Effective mass along ∇x from the ground state's density, in a hexagonal lattice with plane group p3m1

In the infinite continuum, H = −∇² + (∇²√ρ)/√ρ has ground state √ρ, where

ρ = 1 − 0.15 C₁ + 0.15 C₂ + 0.3 C₃
C₁ = sin x − sin y − sin(x − y)
C₂ = cos(2x − y) + cos(x − 2y) + cos(x + y)
C₃ = cos 2x + cos 2y + cos(2x − 2y)

The coordinates are the phases of the reciprocal basis vectors, in which ∇² = ∂x² + ∂x∂y + ∂y². For small k along ∇x the lowest band is φ|k|². Bound φ = m/m*, which is also a mean-field condensate's superfluid fraction at this density.

Bounds are rounded outwards (lower ones down, upper ones up). Percentages come from the printed numbers.

For periodic u, the state √ρ exp(iκ(x + u)) has energy κ²J, where J = ⟨ρ|∇(x + u)|²⟩ is a mean over the cell. The best u is exact to order κ², so φ = min J. Subdividing the cell proves 0.26 ≤ ρ ≤ 2.36, so φ ≥ 0.26. By Cauchy–Schwarz, any conserved current also gives a lower bound. A uniform one gives φ ≥ 1/⟨1/ρ⟩ ≥ 0.79. At fixed x, ρ averages to 1 − 0.15 sin x + 0.3 cos 2x, so the best u(x) gives the harmonic mean of that, φ ≤ 0.94.

Any u has a residual r = ∇·ρ∇(x + u), and correcting it would lower J by exactly ⟨r (−∇·ρ∇)⁻¹ r⟩. Replacing ρ there by its extremes puts the minimum between J − R/0.26 and J − R/2.36, where R = ⟨r (−∇²)⁻¹ r⟩. These 27 waves are needed, with −∇²f = tf:

wave | t | mean square
f₁ = cos x | 1 | 1/2
f₂ = cos y + cos(x − y) | 1 | 1
f₃ = sin(2x − y) + sin(x + y) | 3 | 1
f₄ = sin 2x | 4 | 1/2
f₅ = sin 2y + sin(2x − 2y) | 4 | 1
f₆ = sin x | 1 | 1/2
f₇ = sin y + sin(x − y) | 1 | 1
f₈ = cos(2x − y) + cos(x + y) | 3 | 1
f₉ = cos(x − 2y) | 3 | 1/2
f₁₀ = cos 2x | 4 | 1/2
f₁₁ = cos 2y + cos(2x − 2y) | 4 | 1
f₁₂ = cos(3x − y) + cos(2x + y) | 7 | 1
f₁₃ = sin(3x − y) + sin(2x + y) | 7 | 1
f₁₄ = cos(3x − 2y) + cos(x + 2y) | 7 | 1
f₁₅ = sin(3x − 2y) + sin(x + 2y) | 7 | 1
f₁₆ = cos(2x − 3y) + cos(x − 3y) | 7 | 1
f₁₇ = sin(2x − 3y) − sin(x − 3y) | 7 | 1
f₁₈ = cos 3x | 9 | 1/2
f₁₉ = sin 3x | 9 | 1/2
f₂₀ = cos 3y + cos(3x − 3y) | 9 | 1
f₂₁ = sin 3y + sin(3x − 3y) | 9 | 1
f₂₂ = sin(4x − 2y) + sin(2x + 2y) | 12 | 1
f₂₃ = sin(4x − y) + sin(3x + y) | 13 | 1
f₂₄ = sin(4x − 3y) + sin(x + 3y) | 13 | 1
f₂₅ = sin(3x − 4y) − sin(x − 4y) | 13 | 1
f₂₆ = sin 4x | 16 | 1/2
f₂₇ = sin 4y + sin(4x − 4y) | 16 | 1

∇x·∇C₁ = f₁ − 0.5 f₂, ∇x·∇C₂ = −1.5 f₃ and ∇x·∇C₃ = −2 f₄ − f₅. So u = 0 has r = −0.15 f₁ + 0.075 f₂ − 0.225 f₃ − 0.6 f₄ − 0.3 f₅ and R = 0.15²×(1/2)/1 + 0.075²×1/1 + 0.225²×1/3 + 0.6²×(1/2)/4 + 0.3²×1/4 ≈ 0.10125, giving 0.61 ≤ φ ≤ 0.96, which gains nothing from below. Next vary u in f₁, f₃, f₄ and f₅.

−∇·(C₁∇f₁) = −(3/4) f₃ + f₄ + (1/4) f₇
−∇·(C₂∇f₁) = −(1/4) f₂ + (1/2) f₁₁ + (5/4) f₁₂
−∇·(C₃∇f₁) = −(1/2) f₁ + f₁₄ + (3/2) f₁₈
−∇·(C₁∇f₃) = −(3/2) f₁ + (3/4) f₂ + 3 f₁₀ − (3/2) f₁₁ − (9/4) f₁₂ + (9/4) f₁₄
−∇·(C₂∇f₃) = (3/4) f₃ + (9/2) f₁₉ + (9/4) f₂₁ + 3 f₂₂
−∇·(C₃∇f₃) = (3/2) f₁₃ + (3/2) f₁₇ + 3 f₂₃ + 3 f₂₄
−∇·(C₁∇f₄) = f₁ − (3/2) f₈ + (5/2) f₁₂ − 3 f₁₈
−∇·(C₂∇f₄) = (1/2) f₇ + 2 f₁₅ + (7/2) f₂₃
−∇·(C₃∇f₄) = f₅ + 3 f₂₂ + 4 f₂₆
−∇·(C₁∇f₅) = −f₂ + (3/2) f₈ + 3 f₉ − (5/2) f₁₄ − (5/2) f₁₆ + 3 f₂₀
−∇·(C₂∇f₅) = f₆ − (1/2) f₇ + 2 f₁₃ − 2 f₁₇ + (7/2) f₂₄ + (7/2) f₂₅
−∇·(C₃∇f₅) = 2 f₄ − f₅ + 3 f₂₂ + 4 f₂₇

With coefficients c₁, c₃, c₄ and c₅, J = 1 + 0.15 c₁ + 0.45 c₃ + 0.6 c₄ + 0.6 c₅ + 0.425 c₁² + 0.225 c₁c₃ − 0.15 c₁c₄ + 3.1125 c₃² + 2 c₄² + 0.6 c₄c₅ + 3.7 c₅². Near its minimum, u = −0.18 f₁ − 0.07 f₃ − 0.15 f₄ − 0.07 f₅ has J ≈ 0.9067 and
r = −0.00375 f₁ + 0.070875 f₂ + 0.013125 f₃ + 0.015 f₄ + 0.004 f₅ + 0.0105 f₆ − 0.00075 f₇ + 0.018 f₈ − 0.0315 f₉ − 0.0315 f₁₀ + 0.02925 f₁₁ + 0.001125 f₁₂ + 0.0525 f₁₃ + 0.056625 f₁₄ + 0.045 f₁₅ + 0.02625 f₁₆ + 0.0105 f₁₇ + 0.1485 f₁₈ + 0.04725 f₁₉ − 0.0315 f₂₀ + 0.023625 f₂₁ + 0.2295 f₂₂ + 0.14175 f₂₃ + 0.09975 f₂₄ + 0.03675 f₂₅ + 0.18 f₂₆ + 0.084 f₂₇.
Then R ≈ 0.0168 (its largest parts being 30% from f₂, 26% from f₂₂ and 9.2% from f₂₃), so 0.842 ≤ φ ≤ 0.900. The best u has the symmetry of ∇x·∇ρ, and all such waves up to a cutoff give:

symmetrized waves in u | J ≤ | φ ≥ | φ ≤ | width/(1 − φ) | time
11 with t ≤ 4 | 0.900 | 0.857 | 0.895 | 34% | 1 ms
30 with t ≤ 13 | 0.8902 | 0.8831 | 0.8895 | 5.7% | 6 ms
69 with t ≤ 36 | 0.88810 | 0.88743 | 0.88803 | 0.54% | 2 ms
155 with t ≤ 79 | 0.887912 | 0.887899 | 0.887911 | 0.011% | 8 ms
343 with t ≤ 181 | 0.88790826 | 0.88790822 | 0.88790826 | 3.6×10⁻⁵% | 32 ms

So 1.12624247 ≤ m*/m ≤ 1.12624253. Second order in ρ − 1 gives 1 − 0.10125, which is provably too high, by about 9.7% of 1 − φ.

Changing the modulation gives:

ρ | second order | certified φ
1 − 0.075 C₁ + 0.075 C₂ + 0.15 C₃ | 0.975 | [0.974, 0.975]
1 + 0.15 C₂ + 0.3 C₃ | 0.916 | [0.912, 0.913]
1 − 0.15 C₁ + 0.3 C₃ | 0.916 | [0.898, 0.899]
1 − 0.15 C₁ + 0.15 C₂ | 0.966 | [0.969, 0.970]